How strongly is ⁴⁰Ca⁺–⁴⁰Ar bound?

Let ρ = r/(3.1 Å) > 0 be the scaled separation in ⁴⁰Ca⁺–⁴⁰Ar, and u = 1/ρ. At rotational quantum number J, in cm⁻¹,

H = −B d²/dρ² + BJ(J + 1)u² + V, B = 0.0878, V = −430u⁴ − 6006u⁶ + 10885u⁸ − 7068u¹⁰ + 1880u¹².

B belongs to the reduced mass 19.98 daltons. V was fitted to counterpoise-corrected CCSD(T) energies in a diffuse triple-zeta basis from 2.7 to 7.1 Å (rms error 0.4% of the depth), so its coefficients are not the true long-range constants. The rounded numbers define H, whose continuum starts at 0.

Bound the lowest energy E at J = 0, and find the highest J at which H has a negative eigenvalue. All claims are about this model, not about experiment.

Bounds, including the tabulated min U and any figure marked "at least" or "at most", are rounded outwards (lower ones down, upper ones up). The percentages below come from the printed numbers.

V is lowest at u = 0.9607 (r = 3.227 Å), so E ≥ −761.29. The harmonic quantum there is 61.89. For any W(u), H = B(−d/dρ + W)(d/dρ + W) + U at J = 0, with U = V − 0.0878(W² + u² dW/du), so E ≥ min U. The wall 1880u¹² keeps U bounded below only if W has degree at most 6, with a top coefficient of at most 147 in size. With a constant and one power, the bounds and their slack (the distance to the best upper bound below, −730.6399) are:

W | min U | slack/zero-point energy (30.7)
92 − 96u | −754 | 76%
92 − 100u² | −746 | 50%
91.6 − 105u³ | −738.0 | 24%
89.764 − 108.15u⁴ | −730.75 | 0.36%
67 − 84.6u⁵ | −732.8 | 7.0%
48 − 63.5u⁶ | −736.7 | 20%

The best of these has U ≈ −707.4551 + 1274.7207u⁴ + 37.9823u⁵ − 6006.0000u⁶ + 9858.0541u⁸ − 7068.0000u¹⁰ + 1880.0000u¹², with minima −707.455 at u = 0, −730.741 at u = 0.94 and −730.732 at u = 1.02. Each row below adds the power for which the search found the highest bound (the time is for its last solution alone):

added | W | min U | slack | time
u⁶ | 91.2269 − 113.135u⁴ + 3.56u⁶ | −730.704 | 0.21% | 200 ms
u | 91.0905 + 1.143u − 115.863u⁴ + 5.303u⁶ | −730.701 | 0.20% | 300 ms
u³ | −68.6424 + 455.9868u − 1025.2451u³ + 765.199u⁴ − 145.679u⁶ | −730.6436 | 0.012% | 200 ms
u⁵ | −90.9376 + 522.50385u − 1240.9637u³ + 1081.2638u⁴ − 183.76278u⁵ − 106.48483u⁶ | −730.6430 | 0.010% | 200 ms

From above, ρ^383 exp(−364.9ρ) has ⟨uⁿ⟩ = 729.8ⁿ(766 − n)!/766!. Its kinetic energy is 15.2820 and ⟨V⟩ = −357.0884 − 4581.0049 + 7665.7775 − 4620.2657 + 1146.7460, so E ≤ −730.553. With the same exponential, Ritz's method gives −730.6394 with ρ^382 to ρ^385 and −730.6399 with ρ^380 to ρ^389. The dissociation energy of ⁴⁰Ca⁺–⁴⁰Ar thus lies in [730.6399, 730.6430] cm⁻¹, at least 95.9% of the well's depth. The harmonic level, min V plus half the quantum or −730.345, is too high by at least 0.29.

Rotation unbinds the pair once 0.0878J(J + 1) + U/u² ≥ 0 everywhere. With W = 0, V/u² ≥ −899.047, which rules out J ≥ 101. With W = 78.6u − 122.3u⁴,

U/u² ≈ −549.3260 − 430.0000u² + 1730.9559u³ − 6006.0000u⁴ + 9571.7499u⁶ − 7068.0000u⁸ + 1880.0000u¹⁰ ≥ −878.1098,

and 0.0878·100·101 = 886.78 rules out J ≥ 100. At J = 99, 60 powers of ρ give an energy of at most −5.38. So the last bound rotational level of ⁴⁰Ca⁺–⁴⁰Ar has J = 99.

Gaps and ratios use the printed bounds unless stated. Intermediate decimals and uncertified values are each rounded from full precision, but the harmonic level uses the printed min V and quantum. The final lower bound is that of the W with 6 adjustable terms.